Periodic minorants for the fluxonium potential 0.125φ² − cos φ + 0.1 cos 2φ

A Josephson junction shunted by an inductor, at zero flux, has H = 4n² + V in units of its charging energy, with V = 0.125φ² − cos φ + 0.1 cos 2φ. Here n = −i d/dφ, and φ runs over the whole line. Bound the two lowest levels, E₀ and E₁.

Bounds, including those on π² and E₁ − E₀, are rounded outwards (lower ones down, upper ones up). Gaps come from the printed numbers.

Replacing the cosines by −1.1 leaves an oscillator of frequency √2, so E₀ ≥ −0.40 and E₁ ≥ 1.02. To do better, take a whole number M, put z = cos(φ/M), and keep the first J of the positive terms in φ² = M²[2(1 − z) + (1/3)(1 − z)² + (4/45)(1 − z)³ + …], for |φ| ≤ πM. Neumann cuts at ±πM only lower the levels, so in each parity the lesser of the inner level and the least V outside is a lower bound. With M = 3, V > 9.925 outside, as π² > 9.8, and J = 1 gives V ≥ 3.2z⁶ − 4.8z⁴ − 4z³ + 1.8z² + 0.75z + 2.15 inside. The inner problem's lowest even and odd states ψ have the sign of a factor G, so μₜ = ∫zᵗGψ dφ are moments of a positive measure (Handy and Bessis). Write (H − E)Gh(z) = GR, with primes for d/dz. Then ∫GRψ dφ = 0 is their recursion.
For E₀, with G = 1 and μ₀ = 1:
  R = ((4/9)z² − 4/9)h″ + (4/9)zh′ + (3.2z⁶ − 4.8z⁴ − 4z³ + 1.8z² + 0.75z + 2.15 − E)h
  3.2μₜ₊₆ − 4.8μₜ₊₄ − 4μₜ₊₃ + 1.8μₜ₊₂ + 0.75μₜ₊₁ + [(1/180)(80t² + 387) − E]μₜ − (4/9)t(t − 1)μₜ₋₂ = 0
  μ₆ = (−43 + 20E − 15μ₁ − 36μ₂ + 80μ₃ + 96μ₄)/64
  μ₇ = (−467μ₁ + 180Eμ₁ − 135μ₂ − 324μ₃ + 720μ₄ + 864μ₅)/576
  μ₈ = (−841 + 540E − 405μ₁ − 2386μ₂ + 360Eμ₂ + 1890μ₃ + 1944μ₄ + 1440μ₅)/1152
At E = 0.26,
  h = z⁴ + 0.4z² + 0.4
  h′ = 4z³ + 0.8z
  h″ = 12z² + 0.8
  R = 3.2z¹⁰ − 3.52z⁸ − 4z⁷ + 1.16z⁶ − 0.85z⁵ + (7021/900)z⁴ − 1.3z³ − (7079/2250)z² + 0.3z + 901/2250
R is positive for −1 < z < 1, with minimum 0.014 at z ≈ 0.587. As h > 0 too, the local energy E + R/h exceeds E, and E₀ > 0.26 (Barta).
For E₁, with G = sin(φ/6) and μ₀ = 1:
  R = ((4/9)z² − 4/9)h″ + ((8/9)z + 4/9)h′ + (3.2z⁶ − 4.8z⁴ − 4z³ + 1.8z² + 0.75z + 407/180 − E)h
  3.2μₜ₊₆ − 4.8μₜ₊₄ − 4μₜ₊₃ + 1.8μₜ₊₂ + 0.75μₜ₊₁ + [(1/180)(80t² + 80t + 407) − E]μₜ + (4/9)tμₜ₋₁ − (4/9)t(t − 1)μₜ₋₂ = 0
  μ₆ = (−407 + 180E − 135μ₁ − 324μ₂ + 720μ₃ + 864μ₄)/576
  μ₇ = (−80 − 567μ₁ + 180Eμ₁ − 135μ₂ − 324μ₃ + 720μ₄ + 864μ₅)/576
  μ₈ = (−901 + 540E − 725μ₁ − 2746μ₂ + 360Eμ₂ + 1890μ₃ + 1944μ₄ + 1440μ₅)/1152
At E = 2.31,
  h = z⁶ + 3.5z⁵ + 5.8z⁴ + 4.9z³ + 3.17z² + 7.1z + 6.03
  h′ = 6z⁵ + 17.5z⁴ + 23.2z³ + 14.7z² + 6.34z + 7.1
  h″ = 30z⁴ + 70z³ + 69.6z² + 29.4z + 6.34
  R = 3.2z¹² + 11.2z¹¹ + 13.76z¹⁰ − 5.12z⁹ − 29.896z⁸ − 16.95z⁷ + (29093/1800)z⁶ + (2803/180)z⁵ − (20219/9000)z⁴ − (69637/18000)z³ + (3481/45000)z² + (4277/18000)z + 967/22500
R is positive for −1 < z < 1, with minimum 0.016 at z ≈ 0.870. Also h > 0, so E₁ > 2.31.

The table has the best bounds found for other M and J too, each with an exactly checked h. Diagonalization guides the choice of M, E and the highest moment, and the times leave out the lower orders run first. The gap is from E₀'s lower bound to its best upper bound, which is given below, relative to E₁ − E₀ ≈ 2.14.

M | J | highest moment in either parity | E₀ ≥ | E₁ ≥ | gap | seconds
3 | 1 | 20 | 0.353 | 2.31 | 0.0070 | 0.4
3 | 2 | 20 | 0.3657 | 2.464 | 0.0010 | 0.4
4 | 1 | 24 | 0.3601 | 2.416 | 0.0036 | 0.6
4 | 3 | 32 | 0.36779 | 2.5063 | 5.4×10⁻⁵ | 1
5 | 4 | 40 | 0.3679000 | 2.50956 | 2.4×10⁻⁶ | 3
6 | 8 | 48 | 0.36790465 | 2.50978075 | 2.7×10⁻⁷ | 4

For M = 4 and J = 3 the potential is (1152z⁸ − 2304z⁶ + 720z⁴ − 16z³ + 540z² − 528z + 355)/90. Moments up to z⁸, z¹², z¹⁶, z²⁰, z²⁴ and z³² give E₀ ≥ −1.0, 0.23, 0.355, 0.36696, 0.36778 and 0.36779.

From above, a Gaussian of variance v, and φ times it, have the energies
  1/v + 0.125v − exp(−0.5v) + 0.1 exp(−2v)
  3/v + 0.375v − (1 − v) exp(−0.5v) + 0.1(1 − 4v) exp(−2v)

oscillator states of each parity | v | E₀ ≤ | E₁ ≤
1 | 2 | 0.384 | 2.606
4 | 2 | 0.367919 | 2.509807
12 | 1.4 | 0.36790522 | 2.50978092
45 | 1 | 0.36790522 | 2.50978091

So the best bounds put the transition energy E₁ − E₀ in [2.14187553, 2.14187626].